Handy–Bessis bounds for a superconducting island with Josephson energy −25 cos φ + 6 cos 2φ + 15 cos 3φ

A superconducting island has H = 4n² + V in units of its charging energy e²/2C, with V = −25 cos φ + 6 cos 2φ + 15 cos 3φ. The phase φ has period 2π, and n = −i d/dφ counts Cooper pairs, with no cut-off. V has local minima of −30.9 at φ ≈ ±0.976; a local minimum of 16.0 at φ = π; a local maximum of −4.00 at φ = 0; local maxima of 28.3 at φ ≈ ±2.34. Bound the lowest level, E₀.

Bounds, including derived ones, are rounded outwards (lower ones down, upper ones up). Widths come from the printed numbers.

The lowest state has no node, so cₜ = ∫ψ cos tφ dφ are the moments of a positive measure. For a test function h, (H − E)h = R with
  R = −4h″ + (−25 cos φ + 6 cos 2φ + 15 cos 3φ − E)h.
At E = E₀, ∫Rψ dφ = 0. Taking h = cos tφ gives
  7.5cₜ₊₃ + 3cₜ₊₂ − 12.5cₜ₊₁ + [4t² − E]cₜ − 12.5cₜ₋₁ + 3cₜ₋₂ + 7.5cₜ₋₃ = 0
With c₀ = 1, in terms of E, c₁ and c₂,
  c₃ = (E + 25c₁ − 6c₂)/15
  c₄ = (125 − 2E − 120c₁ + 10Ec₁ + 62c₂)/75
  c₅ = (−1200 + 137E + 4595c₁ − 60Ec₁ − 3522c₂ + 150Ec₂)/1125
  c₆ = (12400 − 2324E + 50E² − 71440c₁ + 2620Ec₁ + 34969c₂ − 600Ec₂)/5625
  c₇ = (−1424400 + 78394E − 600E² + 2305015c₁ − 137220Ec₁ + 1500E²c₁ − 1335264c₂ + 31650Ec₂)/84375

Their Toeplitz matrix must be positive. Where that fails, some h has R > 0, which the integral above forbids at E₀. At E = −21,
  h = 2.6 − cos φ + cos 2φ − cos 3φ
  h″ = cos φ − 4 cos 2φ + 9 cos 3φ
  R = 62.6 − 101 cos φ + 70.1 cos 2φ − 33.5 cos 3φ + 8 cos 4φ + 4.5 cos 5φ − 7.5 cos 6φ
R is positive, with minimum 0.80 at φ ≈ ±0.974. As h > 0 too, the local energy E + R/h exceeds E, and E₀ > −21 (Barta).
At E = −17.5,
  h = 159.1 + 161 cos φ − 19.6 cos 2φ − 68 cos 3φ − 23 cos 4φ + 4 cos 6φ + cos 7φ
  h″ = −161 cos φ + 78.4 cos 2φ + 612 cos 3φ + 368 cos 4φ − 144 cos 6φ − 49 cos 7φ
  R = 202.95 − 311.5 cos φ + 274 cos 2φ − 206 cos 3φ + 143.7 cos 4φ − 110.5 cos 5φ + 54.5 cos 6φ − 9 cos 7φ − 0.5 cos 8φ + 33 cos 9φ + 7.5 cos 10φ
R is positive, with minimum 0.96 at φ ≈ ±0.334. Also h > 0, so E₀ > −17.5.
At E = −15,
  h = −23 − 40 cos φ + 10 cos 2φ + 10 cos 3φ + 7 cos 4φ − cos 5φ
  h″ = 40 cos φ − 40 cos 2φ − 90 cos 3φ − 112 cos 4φ + 25 cos 5φ
  R = 260 − 272.5 cos φ + 260.5 cos 2φ − 170.5 cos 3φ + 170.5 cos 4φ − 97.5 cos 5φ + 108.5 cos 6φ + 49.5 cos 7φ − 7.5 cos 8φ
R is positive, with minimum 5.7 at φ ≈ ±1.42. Here h changes sign at φ ≈ ±2.14. Kept only where h < 0, so that hR < 0, the test function is a trial state of energy below E, so E₀ < −15.
At E = −17.14,
  h = −197.5 − 238 cos φ + 37 cos 2φ + 86 cos 3φ + 33 cos 4φ − 6 cos 6φ − cos 7φ
  h″ = 238 cos φ − 148 cos 2φ − 774 cos 3φ − 528 cos 4φ + 216 cos 6φ + 49 cos 7φ
  R = 345.85 − 487.32 cos φ + 255.18 cos 2φ − 26.46 cos 3φ − 96.88 cos 4φ + 195 cos 5φ − 210.34 cos 6φ + 109.36 cos 7φ − 5.5 cos 8φ − 48 cos 9φ − 7.5 cos 10φ
R is positive, with minimum 3.5 at φ ≈ ±1.24. Here h changes sign at φ ≈ ±2.36, so E₀ < −17.14.
The table has the best bounds found as more moments are used, each with an exactly checked h. Diagonalization guides the search for E. The interval's width is relative to the first excitation energy, E₁ − E₀ ≈ 3.13.

moments up to | largest parity block | E₀ | width | seconds
harmonic 4 | 3 | [−29.7, −0.7] | 9.3 | 0.03
harmonic 6 | 4 | [−20.3, −8.0] | 3.9 | 0.03
harmonic 8 | 5 | [−19.1, −15.5] | 1.2 | 0.04
harmonic 10 | 6 | [−17.48, −17.19] | 0.093 | 0.05
harmonic 12 | 7 | [−17.352, −17.327] | 0.0080 | 0.06
harmonic 14 | 8 | [−17.3417, −17.3380] | 0.0012 | 0.05
harmonic 16 | 9 | [−17.339866, −17.339771] | 3.0×10⁻⁵ | 0.05
harmonic 20 | 11 | [−17.33981824, −17.33981784] | 1.3×10⁻⁷ | 0.09

Let E* be the lowest level for V = −12.5 cos φ + 6 cos 2φ + 15 cos 3φ. With test functions h,
  R = −4h″ + (−12.5 cos φ + 6 cos 2φ + 15 cos 3φ − E)h
  7.5cₜ₊₃ + 3cₜ₊₂ − 6.25cₜ₊₁ + [4t² − E]cₜ − 6.25cₜ₋₁ + 3cₜ₋₂ + 7.5cₜ₋₃ = 0
  c₃ = (2E + 25c₁ − 12c₂)/30
  c₄ = (125 − 4E − 190c₁ + 20Ec₁ − c₂)/150
  c₅ = (−3300 + 298E + 4655c₁ − 240Ec₁ − 11088c₂ + 600Ec₂)/4500
At E = −10.4,
  h = 950 + 706 cos φ − 290 cos 2φ − 430 cos 3φ − 80 cos 4φ + 20 cos 5φ + 30 cos 6φ + cos 7φ
  h″ = −706 cos φ + 1160 cos 2φ + 3870 cos 3φ + 1280 cos 4φ − 500 cos 5φ − 1080 cos 6φ − 49 cos 7φ
  R = 1372.5 − 1843.1 cos φ + 1524 cos 2φ − 986.5 cos 3φ + 1133 cos 4φ − 941.5 cos 5φ + 1035.75 cos 6φ − 521.1 cos 7φ + 233.75 cos 8φ + 228 cos 9φ + 7.5 cos 10φ
R is positive, with minimum 8.2 at φ ≈ ±0.434. Also h > 0, so E* > −10.4.
At E = −9.7,
  h = −1275 − 1250 cos φ + 520 cos 2φ + 600 cos 3φ + 150 cos 4φ − 40 cos 5φ − 40 cos 6φ − cos 7φ
  h″ = 1250 cos φ − 2080 cos 2φ − 5400 cos 3φ − 2400 cos 4φ + 1000 cos 5φ + 1440 cos 6φ + 49 cos 7φ
  R = 1505 − 1362.5 cos φ + 551.5 cos 2φ − 62.5 cos 3φ − 387.5 cos 4φ + 621.5 cos 5φ − 941.75 cos 6φ + 1049.3 cos 7φ − 413.75 cos 8φ − 303 cos 9φ − 7.5 cos 10φ
R is positive, with minimum 32 at φ ≈ ±1.36. Here h changes sign at φ ≈ ±2.63, so E* < −9.7.
Moments up to harmonic 20 put E* in [−10.10140725, −10.10140674], and E* − E₀ in [7.23841059, 7.23841150].